Raising a lower bound a few Pauli strings at a time: one C–Cl σ bond and one C–H σ bond of formyl chloride with its C–H bond stretched to 1.75 Å

Formyl chloride (CHClO, SMILES O=CCl), with its C–H bond stretched from 1.10 to 1.75 Å. Bond lengths in Å: C–Cl 1.74. We keep 4 electrons in 6 localized RHF/6-31G orbitals, and freeze the other 28. Filled in the mean field: 1 = σ(C–Cl), 2 = σ(C–H). Empty: 3 = σ*(C–H), 4 = σ*(C–Cl), 5 = outer sp(C), 6 = outer s(H). Outer orbitals lie beyond the valence shells.

We keep only the states in which each of the orbital pairs (1, 4) and (2, 3) holds one up and one down electron. Orbitals 5 and 6 stay empty. Each electron is then a qubit, which is 0 in the first orbital of its pair and 1 in the second. Qubits 1 and 2 are the pairs' up electrons, and 3 and 4 their down electrons. Leaving out states can only raise the energy, so a lower bound for these qubits is not one for the whole active space. In Pauli strings, with rounded coefficients in millihartree and without its constant or any very small terms, H is defined as the average of this sum and its image under the exchange of qubits 1 ↔ 3 and 2 ↔ 4:
26 X1 − 774 Z1 − 23 X2 − 413 Z2 + 76 X1X2 − 2 X1Z2 − 7 Y1Y2 − 4 Z1X2 + 130 X1X3 − 36 X1Z3 + 17 Z1Z3 + 87 X1X4 + 13 X1Z4 − 23 Z1X4 + 154 X2X4 + 49 X2Z4 + 12 Z2Z4

E₀ is the lowest eigenvalue of this H. Its energy is linear in the moments, the expectation values of Pauli strings. As H is real, we can take the state to be real, so that strings with an odd number of Y's have moment zero. We also average the state over the exchange, so that a string and its image have the same moment. Minimizing ⟨H⟩ over all values of the moments that meet a chosen set of necessary conditions is a semidefinite program, and gives a lower bound (the moment or sum-of-squares hierarchy, or bootstrap).

The conditions that we impose are:
- Box bounds: every moment is within ±1.
- The square O†O has ⟨O†O⟩ ≥ 0 for every real combination O of the operators in a chosen basis, so that their moment matrix ⟨A†B⟩ is positive semidefinite. The basis can hold 1 and any string on one or two qubits, times i if it has an odd number of Y's. Products follow from X² = Y² = Z² = 1, XY = iZ, YZ = iX and ZX = iY. A moment enters the program when it first appears in H or in a condition, so a larger basis can bring new unknowns. So we test a candidate on the known part of its matrix, leaving out the operators whose products with it are new moments.

This H is small enough to diagonalize, so we do that first. To make a trial state, we take the main kets of the exact lowest state, and optimize and round their amplitudes. This trial state, which we don't normalize, gives an upper bound. Its kets give the qubits in order, with Z = 1 on 0 and Z = −1 on 1.
ψ = 200|0000⟩ − 36|0101⟩ − 16|1010⟩ − 5|0110⟩ − 5|1001⟩ − 4|1100⟩ − 4|0011⟩ − 3|0100⟩ − 3|0001⟩ + 3|1111⟩ + |1000⟩ + |0010⟩
Its energy is U ≈ −1199.788, and its correlation energy, counted from its first ket, is 42. By the gap we mean U minus the lower bound, and by a gain or loss a rise or fall of the lower bound. We also use E₀ to judge our progress and decide when to stop.

We start with these operators in the basis:
Basis: 1
The bound is then −1846.

At each step we look for single operators or small groups that would rule out the current minimizer, and shortlist them, mainly by cheap estimates that use ψ. We try each candidate by solving again, and keep the one that raises the bound most per operator. Those that we show or work through are picked afterwards: the winner, and a sample that favours large gains and violations. Choices are made before rounding, and ties or very near ties are broken arbitrarily. Gains, losses and computed bounds follow from the rounded gaps, so a very small gain or loss shows as zero. Moments, matrix entries, weights and other diagnostics are each rounded from unrounded values, so they can disagree in the last digits, or show as zero when small. Numbers are computed in floating point unless they are called proved. Proved bounds are rounded outwards, and the windows between them come from the printed numbers, as do percentages. By the minimizer we mean the optimal moments, taken near their analytic centre if they aren't unique.

The dual solution is a certificate: it writes ⟨H⟩ as the bound plus nonnegative terms, such as weighted squares. A term's slack is its value in ψ, so the slacks add up to the gap and show where the bound, or ψ, falls short. In a tight certificate, an operator's square can therefore have a large weight only if the operator nearly annihilates ψ. A certificate's split into squares isn't unique, so squares that we quote in different places can come from different splits. In tables, O combines the new operators, and perhaps some already in the basis, so that its square has a negative average at the minimizer.

Step 1. The gap is 646. We try 22 candidates, and show 9.
Terms with most slack, taking at most one from each block: 130(1 + ⟨X1X3⟩) has 110; 154(1 + ⟨X2X4⟩) has 101.
The off-diagonal moments that lower the minimizer's energy most, relative to ψ, are ⟨X1X3⟩ = −1 (−0.16 in ψ; coefficient 130 in ⟨H⟩, counting every term with this moment), ⟨X2X4⟩ = −1 (−0.35 in ψ; coefficient 154 in ⟨H⟩) and ⟨X1X4⟩ = −1 (−0.04 in ψ; coefficient 87 in ⟨H⟩).
add | O | ⟨O†O⟩ | in ψ | gain
X1, X1X2, X1X3 | X1X3 + 0.6 X1 + 0.6 X1X2 + 1 | −3.4 | 2.3 | 154
iY1, Z1X3, Z1X4 | iY1 + Z1X3 + Z1X4 | −3.0 | 2.6 | 189
X3, X1X3, X3X4 | X1X3 + 0.6 X3 + 0.6 X3X4 + 1 | −3.4 | 2.3 | 154
iY3, X1Z3, X2Z3 | iY3 + X1Z3 + X2Z3 | −3.0 | 2.6 | 189
X1X2, X1X3, X2Z3 | X1X2 + 0.8 X1X3 − 0.8 X2Z3 + 1 | −5.1 | 2.9 | 173
X1X2, X1X4 | X1X2 + X1X4 + 1 | −3.0 | 2.2 | 140
Z1X2, Z1X3, Z1X4 | Z1X2 + Z1X3 + Z1X4 − 1 | −8.0 | 3.2 | 159
Z1X3, X2X3, X3X4 | Z1X3 − X2X3 − X3X4 − 1 | −8.0 | 3.2 | 159
X2X3, X3X4 | X2X3 + X3X4 + 1 | −3.0 | 2.2 | 140
We keep X1X2 and X1X4. The new certificate has X1X2 in the square of X1X4 + 0.87 X1X2 + 0.49, with weight 88, and its cross terms with X1X2 supply all of the coefficient 76 of ⟨X1X2⟩ in ⟨H⟩.

Step 2. The gap is 506. We try 39 candidates, and show 11.
(a) The minimizer has ⟨X2X4⟩ = −0.87 (−0.35 in ψ; coefficient 154 in ⟨H⟩) and ⟨Z2⟩ = 1. For O = X1X4 + 0.8 iX1Y4 + 0.7 X1X2,
⟨O†O⟩ = 2.13 − 1.6⟨Z2⟩ + 1.4⟨X2X4⟩ = 2.13 − 1.60 − 1.22 = −0.69, against 0.15 in ψ.
Adding iX1Y4 would constrain ⟨Z2⟩, whose box-bound term has slack 27. It gains 95.
(b) For O = X1X2 + 0.8 iX1Y2 + 0.7 X1X4,
⟨O†O⟩ = 2.13 − 1.6⟨Z2⟩ + 1.4⟨X2X4⟩ = 2.13 − 1.60 − 1.22 = −0.69, against 0.15 in ψ.
Adding iX1Y2 would constrain ⟨Z2⟩, whose box-bound term has slack 27. It gains 82.
Gains from other candidates: X1 → 17; Z1 → 23; Z1 and iY1X3 → 140; iY2 → 2; X1Z3 → 19; Z1Z3 → 14; X1Z4 → 43; X2X3 → 9; Y3Y4 → 1.
We keep iX1Y4. To see why iX1Y4 and X1X4 go together, note that iX1Y4|0000⟩ = −X1X4|0000⟩. So this ket of ψ is annihilated by iX1Y4 + X1X4. Its square averages to 0.13 in ψ, against 1.0 for iX1Y4 alone. The new certificate has iX1Y4 in the square of X1X4 + 0.99 iX1Y4 + 0.37 X1X2 + 0.21, with weight 209.

Step 3. The gap is 411. We try 37 candidates, and show 7.
Terms with most slack: 130(1 + ⟨X1X3⟩) has 110; 49(1 + ⟨X2Z4⟩) has 47.
Off the diagonal, the energy is lowered most by ⟨X1X3⟩ = −1 (−0.16 in ψ; coefficient 130 in ⟨H⟩), ⟨X1X2⟩ = −1 (−0.03 in ψ; coefficient 76 in ⟨H⟩) and ⟨X2Z4⟩ = −1 (−0.03 in ψ; coefficient 49 in ⟨H⟩).
The minimizer has ⟨X1X2⟩ = −1 (−0.03 in ψ; coefficient 76 in ⟨H⟩) and ⟨Z2⟩ = 0.99. For O = X1X4 + 0.7 X1X3 + 0.7 iX1Y4,
⟨O†O⟩ = 1.98 + 1.4⟨X1X2⟩ − 1.4⟨Z2⟩ = 1.98 − 1.40 − 1.39 = −0.81, against 0.63 in ψ.
Adding X1X3 would constrain ⟨X1X3⟩ and ⟨X1X2⟩, whose box-bound terms have slack 110 + 21 = 131. It gains 54.
Other candidates:
add | O | ⟨O†O⟩ | in ψ | gain
iY1, X1X3, iY1X3 | iY1 + X1X3 + iY1X3 | −3.0 | 1.0 | 246
Z1 | Z1 − X1X2 − 1.4 | −1.6 | 1.1 | 50
X1Z2 | X1Z2 + 0.7 X1X4 − 0.7 | −1.0 | 2.0 | 47
X1Z2, X1X3 | X1Z2 + X1X3 + X1X4 | −3.0 | 2.9 | 99
X1Z3 | X1X2 − X1Z3 + 1 | −3.0 | 3.0 | 49
Z2X4 | Z2X4 − 0.7 X1X4 + 0.7 | −1.0 | 2.0 | 29
We keep iY1, X1X3 and iY1X3. The new certificate has iY1 in the square of X1X3 + 0.72 iY1X3 + 0.64 X1X4 + 0.27 iY1 + …, with weight 66, and its cross terms with iY1 supply all of the coefficient 26 of ⟨X1⟩ in ⟨H⟩.

Step 4. The gap is 165.1. We try 48 candidates, and show 9.
Terms with most slack: 49(1 + ⟨X2Z4⟩) has 47; 17(1 + ⟨Z1Z3⟩) has 34.
(a) The minimizer has ⟨X1Z4⟩ = −1 (0.01 in ψ; coefficient 13 in ⟨H⟩), ⟨X2Z4⟩ = −1 (−0.03 in ψ; coefficient 49 in ⟨H⟩), ⟨X1Z2⟩ = 1 (0.01 in ψ; coefficient −2 in ⟨H⟩), ⟨X1X2⟩ = 0.00, ⟨X1X3⟩ = −0.15 and ⟨X1X4⟩ = −0.15. For O = X1Z2 + 0.6 X1X3 + 0.6 X1X4 − 0.5,
⟨O†O⟩ = 1.97 + 1.2⟨X1Z4⟩ + 1.2⟨X2Z4⟩ − ⟨X1Z2⟩ + 0.72⟨X1X2⟩ − 0.6⟨X1X3⟩ − 0.6⟨X1X4⟩ = 1.97 (diagonal) − 3.22 (cross terms) = −1.25, against 2.0 in ψ.
Adding X1Z2 would bring in the new moments ⟨Z1Z2⟩ and ⟨Z1Z2X3⟩, and constrain ⟨X2Z4⟩, ⟨X1Z4⟩ and ⟨X1Z2⟩, whose box-bound terms have slack 47 + 13 + 2 = 62. It gains 47.5.
(b) The minimizer has ⟨Z1Z3⟩ = −1 (1.00 in ψ) and ⟨Z1⟩ = 0.99. For O = X1X3 + iX1Y3 + iY1X3,
⟨O†O⟩ = 3 − 4⟨Z1⟩ + 2⟨Z1Z3⟩ = 3.00 − 3.96 − 2.00 = −2.96, against 1.1 in ψ.
Adding iX1Y3 would constrain ⟨Z1Z3⟩ and ⟨Y1Y2⟩, whose box-bound terms have slack 34 + 7 = 41. It gains 47.2.
Gains from other candidates: X1 → 29.5; X4 → 17.0; iY4 → 15.0; iY1Z2 and iY1X4 → 82.4; X1Z3 → 8.1; X1Z4 → 30.7; iY2X3 → 6.9.
We keep X1Z2. The new certificate has X1Z2 in the square of X1X4 + 0.91 iX1Y4 + 0.42 X1X2 + 0.38 X1Z2 + …, with weight 65, and its cross terms with X1Z2 supply all of the coefficient 49 of ⟨X2Z4⟩ in ⟨H⟩.

Step 5. The gap is 117.6. We try 50 candidates, and show 6.
Off the diagonal, the energy is lowered most by ⟨X1Z3⟩ = 0.93 (0.01 in ψ; coefficient −36 in ⟨H⟩), ⟨X2⟩ = 1 (−0.02 in ψ; coefficient −23 in ⟨H⟩) and ⟨X1X4⟩ = −0.25 (−0.04 in ψ; coefficient 87 in ⟨H⟩).
The minimizer has ⟨Z1Z3⟩ = −1 (1.00 in ψ) and ⟨Z1⟩ = 0.99. For O = X1X3 + iY1X3 − Y1Y3,
⟨O†O⟩ = 3 − 4⟨Z1⟩ + 2⟨Z1Z3⟩ = 3.00 − 3.96 − 2.00 = −2.96, against 1.1 in ψ.
Adding Y1Y3 would bring in the new moments ⟨Y1Y3⟩ and ⟨Y1Y2Z3⟩, and constrain ⟨Z1Z3⟩, whose box-bound term has slack 34. It gains 39.5.
Other candidates:
add | O | ⟨O†O⟩ | in ψ | gain
X1 | X1 + 0.8 iY1 − 0.7 X1X2 − 0.6 X1Z2 | −2.7 | 0.68 | 41.4
Z3 | Z3 − 0.7 iY1 − 0.7 X1X3 − 1.1 | −0.13 | 0.77 | 5.1
iX1Y3 | X1X3 + iX1Y3 + iY1X3 | −3.0 | 1.1 | 55.2
Y3Y4 | Y3Y4 − 0.8 X1X4 − 0.7 iX1Y4 − 1.1 | −0.32 | 2.1 | 2.8
iZ3Y4 | iX1Y4 + 0.9 X1X4 − 0.9 iZ3Y4 | −1.7 | 0.93 | 7.4
We keep iX1Y3. Note that iX1Y3|0000⟩ = −X1X3|0000⟩. So this ket of ψ is annihilated by iX1Y3 + X1X3. Its square averages to 0.029 in ψ, against 1.0 for iX1Y3 alone. The new certificate has iX1Y3 in the square of X1X3 + 0.95 iX1Y3 − 0.012 iX1Y4 + 0.16 + …, with weight 298, and its cross terms with iX1Y3 supply all of the coefficient −7 of ⟨Y1Y2⟩ in ⟨H⟩.

Step 6. The gap is 62.4. We try 50 candidates, and show 10.
Terms with most slack: 12(1 + ⟨Z2Z4⟩) has 24; 23(1 − ⟨X2⟩) has 24.
(a) The minimizer has ⟨Z1X2⟩ = −1.000 (−0.02 in ψ; coefficient −4 in ⟨H⟩), ⟨Z1⟩ = 0.98, ⟨X1X2⟩ = −0.008 and ⟨X1X2Z3⟩ = −0.075. For O = iY1 − X1X2 − 0.7 Z3 + 0.7,
⟨O†O⟩ = 2.98 + 2⟨Z1X2⟩ + 1.4⟨X1X2Z3⟩ − 1.4⟨X1X2⟩ − 0.98⟨Z1⟩ = 2.980 − 2.000 − 0.105 + 0.011 − 0.960 = −0.074, against 2.0 in ψ.
Adding Z3 would bring in the new moments ⟨Y1Y3⟩ and ⟨X1Z2Z3⟩. It gains 1.8.
(b) The minimizer has ⟨X1Z2⟩ = 1.00 (0.01 in ψ; coefficient −2 in ⟨H⟩) and ⟨Z1Z3⟩ = 1.00. For O = iY1X3 − 0.7 iX1Y3 − 0.7 iY1Z4,
⟨O†O⟩ = 1.98 − 1.4⟨Z1Z3⟩ − 1.4⟨X1Z2⟩ = 1.98 − 1.40 − 1.40 = −0.82, against 0.57 in ψ.
Adding iY1Z4 would bring in the new moments ⟨X1Z2Z3⟩, ⟨Z1X2Z4⟩ and ⟨Z1Z2Z4⟩. It gains 5.1.
Gains from other candidates: X1 → 35.1; iY2 → 2.4; iX1Y2 and iY1Z2 → 33.4; iY1X2 → 11.6; Z1X2 → 2.3; X1Z4 → 22.6; X2Z3 → 0.2; iZ2Y3 → 4.8.
We keep X1. Note that X1|0000⟩ = −iY1|0000⟩. So this ket of ψ is annihilated by X1 + iY1. Its square averages to 0.029 in ψ, against 1.0 for X1 alone. The new certificate has X1 in the square of iX1Y3 − 0.76 X1 − 0.71 iY1X3 − 0.49 iY1 + 0.23 X1X4 + 0.17 X1X2 + …, with weight 38, and its cross terms with X1 supply all of the coefficient −23 of ⟨X2⟩ in ⟨H⟩.

Step 7. The gap is 27.34. We try 45 candidates, and show 6.
Terms with most slack: 12(1 + ⟨Z2Z4⟩) has 24.
Off the diagonal, the energy is lowered most by ⟨X2X4⟩ = −0.360 (−0.346 in ψ; coefficient 154 in ⟨H⟩), ⟨X1X3⟩ = −0.170 (−0.157 in ψ; coefficient 130 in ⟨H⟩) and ⟨Z1X4⟩ = 0.04 (−0.02 in ψ; coefficient −23 in ⟨H⟩).
add | O | ⟨O†O⟩ | in ψ | gain
Z2, Z4, Z2Z4 | Z2 + Z4 − Z2Z4 − 1 | −7.4 | 0.50 | 24.29
iX1Y2 | iY1 + 0.9 X1 − 0.7 X1X2 − 0.7 iX1Y2 | −0.11 | 0.10 | 0.76
iY1X2 | X1 + iY1 − X1X2 − iY1X2 | −0.55 | 0.060 | 0.71
X1Z4 | X1 − X1Z2 − X1Z4 | −2.7 | 1.3 | 23.15
iY1X4 | X1 + iY1 + X1X4 + iY1X4 | −0.16 | 0.057 | 0.52
iY1Z4 | iY1X3 − 0.9 iX1Y3 − 0.9 iY1Z4 + 0.7 iY1 | −0.52 | 0.14 | 1.94
We keep X1Z4. Note that X1Z4|0000⟩ = X1|0000⟩. So this ket of ψ is annihilated by X1Z4 − X1. Its square averages to 0.13 in ψ, against 1.0 for X1Z4 alone. The new certificate has X1Z4 in the square of X1X4 + 0.94 iX1Y4 − 0.63 X1 + 0.38 X1X2 + 0.36 X1Z4 + …, with weight 49, and its cross terms with X1Z4 supply 13 of the coefficient 49 of ⟨X2Z4⟩ in ⟨H⟩.

If a square averages to −v at the minimizer, forcing it up to zero should raise the bound by about kv²/2, where k is its stiffness. A new operator often gains more than that, since it allows other squares too. One extra solve gives the stiffness of every square: 1/k = gᵀ(∇²Φ)⁻¹g, where g is the gradient of that average with respect to the independent moments, and Φ = −μ Σ log det is the interior-point solver's barrier, summed over the blocks and scalar inequalities, at the central path's point with μ = gap/200. These estimates can be a poor guide, so we leave them out at steps where box bounds account for much of the gap, and out of a step's table, or its set of worked examples, if that has an estimate far above the gap.

Step 8. The gap is 4.19. We try 50 candidates, and show 9.
add | lowest eigenvector of the enlarged matrix | eigenvalue −v | eigenvector's square in ψ | k | kv²/2 | gain
iX1Y2 | 0.6 iY1 − 0.5 X1X2 − 0.5 iX1Y2 + 0.2 X1Z2 + … | −0.089 | 0.030 | 570 | 2.3 | 0.91
iX1Y2, Y1Y2, iY1Z2 | 0.5 iX1Y2 − 0.5 X1Z2 − 0.5 Y1Y2 − 0.5 iY1Z2 + … | −0.16 | 0.014 | 240 | 3.1 | 0.93
iY1X2 | 0.5 X1X2 + 0.5 iY1X2 − 0.5 iY1 − 0.5 X1 + … | −0.17 | 0.015 | 160 | 2.3 | 0.85
Y1Y2 | 0.5 X1X2 + 0.5 Y1Y2 − 0.5 X1 − 0.4 iY1 + … | −0.084 | 0.019 | 540 | 1.9 | 0.78
Z1X2, X2Z3 | 0.6 X2Z3 − 0.6 Z1X2 + 0.3 iY1 + 0.3 X1 + … | −0.039 | 0.028 | 1200 | 0.91 | 0.85
X1Z3 | 0.6 X1Z3 + 0.5 X1X4 + 0.4 iX1Y4 + 0.4 iY1 + … | −0.10 | 0.021 | 480 | 2.4 | 0.88
iY1Z3, iY1X4, Y1Y4 | 0.6 iY1Z3 + 0.5 X1 + 0.5 iY1X4 − 0.3 Y1Y4 + … | −0.10 | 0.033 | 280 | 1.4 | 0.91
iY1Z3, iY1X4, iY1Z4 | 0.7 iY1Z3 + 0.4 X1 + 0.4 iY1X4 − 0.4 iX1Y4 + … | −0.10 | 0.036 | 380 | 1.9 | 0.90
iY1X4 | 0.5 X1X4 + 0.5 iY1X4 + 0.5 X1 + 0.4 iY1 + … | −0.060 | 0.011 | 1300 | 2.3 | 0.72
We keep iX1Y2. Note that iX1Y2|0000⟩ = −X1X2|0000⟩. So this ket of ψ is annihilated by iX1Y2 + X1X2. Its square averages to 0.13 in ψ, against 1.0 for iX1Y2 alone. The new certificate has iX1Y2 in the square of X1X2 + 0.93 iX1Y2 − 0.46 X1 + 0.38 X1X4 + …, with weight 45.

Step 9. The gap is 3.28. We try 51 candidates, and show 9.
(a) The minimizer has ⟨X2X4⟩ = −0.376 (−0.346 in ψ; coefficient 154 in ⟨H⟩) and ⟨Z1Z4⟩ = 0.9332 (0.923 in ψ). For O = X1X4 + 0.9 Y1Y4 + 0.4 X1X2,
⟨O†O⟩ = 1.97 − 1.8⟨Z1Z4⟩ + 0.8⟨X2X4⟩ = 1.9700 − 1.6798 − 0.3008 = −0.0106, against 0.031 in ψ.
Adding Y1Y4 would bring in the new moments ⟨Y1Y2Z3⟩ and ⟨Z1Y2Y4⟩. It gains 0.01.
(b) The minimizer has ⟨Z2Z4⟩ = 0.71 (1.00 in ψ), ⟨Z2⟩ = 0.923 and ⟨Y2Y4⟩ = 0.38. For O = Z2 + Z4 + 0.7 Y2Y4 − 1.9,
⟨O†O⟩ = 6.1 + 2⟨Z2Z4⟩ − 7.6⟨Z2⟩ − 2.66⟨Y2Y4⟩ = 6.10 + 1.42 − 7.01 − 1.01 = −0.50, against 0.053 in ψ.
Adding Z2, Z4 and Y2Y4 would bring in 6 new moments. They gain 2.78, and separately they gain 0.00, 0.02 and 0.07.
Gains from other candidates: Z2, Z4 and iX2Y4 → 2.77; Z2, Z4 and iY2X4 → 2.77; Z2, iX2Y4 and Z2Z4 → 2.74; Z4, iY2X4 and Z2Z4 → 2.74; iY1X2 → 0.01; iY1Z2 → 0.02; Z1X2 and Z1X4 → 0.06.
We keep Z2, Z4 and Y2Y4. The new certificate has Z2 in the square of Z2 + 0.99 Z4 + 0.74 Y2Y4 − 2.13 + …, with weight 11.

Step 10. The gap is 0.496. We try 51 candidates, and show 8.
add | eigenvector | −v | in ψ | k | kv²/2 | gain
Z1 | 0.6 Z1 + 0.4 Z2 − 0.3 Z4 − 0.7 + … | −0.0093 | 0.0021 | 15000 | 0.65 | 0.197
X2, Z1X2 | 0.5 X1 − 0.5 X1Z2 + 0.4 iY1 + 0.3 X1Z4 + … | −0.0041 | 0.0053 | 35000 | 0.29 | 0.063
Z3 | 0.6 Z3 + 0.4 Z4 − 0.3 Z2 − 0.6 + … | −0.0082 | 0.0037 | 6800 | 0.23 | 0.162
X4, Z2X4 | 0.4 X1 − 0.4 X1Z2 − 0.4 Z2 + 0.5 + … | −0.0031 | 0.0050 | 30000 | 0.14 | 0.121
iY1X2, Y1Y2 | 0.5 iY1X2 + 0.5 X1X2 − 0.5 Y1Y2 + 0.5 iX1Y2 + … | −0.045 | 0.0009 | 130 | 0.13 | 0.130
Y1Y2 | 0.8 iX1Y2 + 0.5 X1X2 − 0.3 Y1Y2 + 0.2 X1Z4 + … | −0.013 | 0.0026 | 1300 | 0.11 | 0.097
iY1Z2 | 0.5 iY1Z2 + 0.5 X1Z2 − 0.5 X1 − 0.5 iY1 + … | −0.043 | 0.0024 | 110 | 0.10 | 0.070
Z2X3 | 0.7 X1 + 0.6 iY1 + 0.3 iX1Y3 + 0.09 Z2X3 + … | −0.0019 | 0.0064 | 2200 | 0.004 | 0.009
We keep Z1.

Step 11. The gap is 0.299. We try 49 candidates, and show 8.
add | eigenvector | −v | in ψ | k | kv²/2 | gain
X2 | 0.6 Z1 + 0.5 iX1Y2 + 0.4 X1X2 + 0.014 X2 + … | −0.00011 | 0.00032 | 670000 | 0.004 | 0.009
X2, X2Z4 | 0.5 Z4 + 0.2 Y2Y4 + 0.2 Z2 − 0.7 + … | −0.00095 | 0.00059 | 55000 | 0.025 | 0.044
iY2 | 0.5 Z1 − 0.4 Z2 − 0.4 Z4 − 0.016 iY2 + … | −0.00013 | 0.00048 | 260000 | 0.002 | 0.007
iY1X2 | 0.6 X1X3 − 0.5 X1X2 + 0.4 iY1X3 − 0.2 iY1X2 + … | −0.00095 | 0.0012 | 8400 | 0.004 | 0.014
iY1Z4 | 0.6 X1X3 + 0.3 iY1X3 + 0.3 X1Z4 + 0.3 iY1Z4 + … | −0.0014 | 0.0019 | 230 | <0.001 | 0.001
iZ1Y4 | 0.5 Z4 − 0.5 Z1 + 0.013 iZ1Y4 − 0.4 + … | −0.00012 | 0.00024 | 330000 | 0.002 | 0.004
iY2X4 | 0.6 Z1 − 0.5 Y2Y4 + 0.4 iY2X4 − 0.3 + … | −0.0025 | 0.00036 | 1800 | 0.006 | 0.009
Z2Z4 | 0.5 Z2Z4 − 0.5 Z2 − 0.4 Z4 + 0.5 + … | −0.0035 | 0.00013 | 6200 | 0.038 | 0.055
We keep Z2Z4. The new certificate has Z2Z4 in the square of X1X4 + 0.82 iX1Y4 + 0.69 X1X2 + 0.23 Z2Z4 + …, with weight 79.

Step 12. The gap is 0.244. We try 49 candidates, and show 7.
add | eigenvector | −v | in ψ | k | kv²/2 | gain
iY2, X2Z4 | 0.4 iY2 + 0.4 X2Z4 − 0.4 Z4 + 0.4 + … | −0.00075 | 0.00043 | 65000 | 0.018 | 0.023
X3 | 0.7 X1X3 + 0.4 iX1Y3 + 0.3 iY1 + 0.05 X3 + … | −0.00054 | 0.00065 | 62000 | 0.009 | 0.033
Z1Z2 | 0.6 Z1 − 0.4 Z1Z2 + 0.4 Z2 − 0.5 + … | −0.0019 | 0.00059 | 4500 | 0.008 | 0.039
Y1Y4 | 0.5 X1X2 + 0.5 iX1Y2 + 0.3 X1X3 − 0.3 Y1Y4 + … | −0.0014 | 0.0010 | 6700 | 0.007 | 0.011
Z1Z4 | 0.6 Z1 − 0.4 Z1Z4 + 0.3 Z4 − 0.5 + … | −0.0018 | 0.00060 | 4200 | 0.007 | 0.064
iX2Y4 | 0.6 Z1 − 0.5 Y2Y4 + 0.5 iX2Y4 − 0.3 + … | −0.0032 | 0.00023 | 1500 | 0.008 | 0.011
iY2X4 | 0.6 Z1 − 0.5 Y2Y4 + 0.5 iY2X4 − 0.3 + … | −0.0034 | 0.00014 | 1500 | 0.009 | 0.009
We keep Z1Z4.

With 17 operators added, the bound is −1199.968 and the gap is 0.180. We stop here to keep the program small.

Putting every allowed operator into the basis would leave a gap of 0.056.

A cheaper search takes the candidate with the highest score per operator at each step, without trying the others. Let −v be the lowest eigenvalue that the candidate's block would have at the minimizer, and s the average in ψ of that eigenvector's square. From the same start, each score picks up to 14 operators, and stops sooner if it finds no candidate that fits. These are its picks, and the gap after each:
By the violation v: X1, X3 and X1X3 → 620; X2 → 475; Z4 → 408; Z1 → 325; X4 → 209.2; Z2 → 185.3; Z3 → 151.4; iZ1Y2 → 70.8; iX1Y2 → 44.4; iY1X3 → 30.6; iY1 → 26.19; X2X4 → 4.71.
By the relative violation v/(v + s): Z2 and iY2X4 → 520; Z2X4 → 476; X1 → 472; Z3 → 424; Z3X4 → 404; X2X4 → 370; Z4 → 323; Z1 → 289.2; iX1Y2 → 175.6; X1X3 → 56.8; X2X3 → 9.56; Z1X4 → 8.42; iY1Z3 → 5.36.
By their product v²/(v + s): X1X2, X2Z3 and X2X4 → 487; X2 → 400; iY2 → 355; X2Z4 → 310; Z1X2 → 274.5; Y1Y2 and Z1Z2 → 211.6; X2X3 → 108.9; iY1 → 91.1; X4 → 70.5; Z1X4 → 54.8; iY1X2 → 2.579.
The search above left 0.496 after 14 operators.

The sum-of-squares certificate for the conditions that we chose, rounded to rational numbers and verified in exact arithmetic, proves E₀ ≥ −1199.969. These are some of its main squares:
weight | operator | slack
199 | Z1 − 0.49 X1X4 − 0.4 iX1Y4 − 0.98 + … | 0.031
192 | X1X3 + 0.93 iX1Y3 − 0.22 iX1Y2 + 0.15 + … | 0.091
139 | X1X4 + 0.91 iX1Y4 + 0.4 X1X2 + 0.23 Z1Z4 + … | 0.046
6.8 | Z2Z4 − 0.83 Z2 + 0.73 iX1Y2 + 0.97 + … | 0.012

With the trial state, we have proved −1199.969 ≤ E₀ ≤ −1199.788, a window of 0.181, or 0.43% of ψ's correlation energy. Our earlier diagonalization gave E₀ ≈ −1199.844, so the lower bound is off by 0.125 and the upper by 0.056.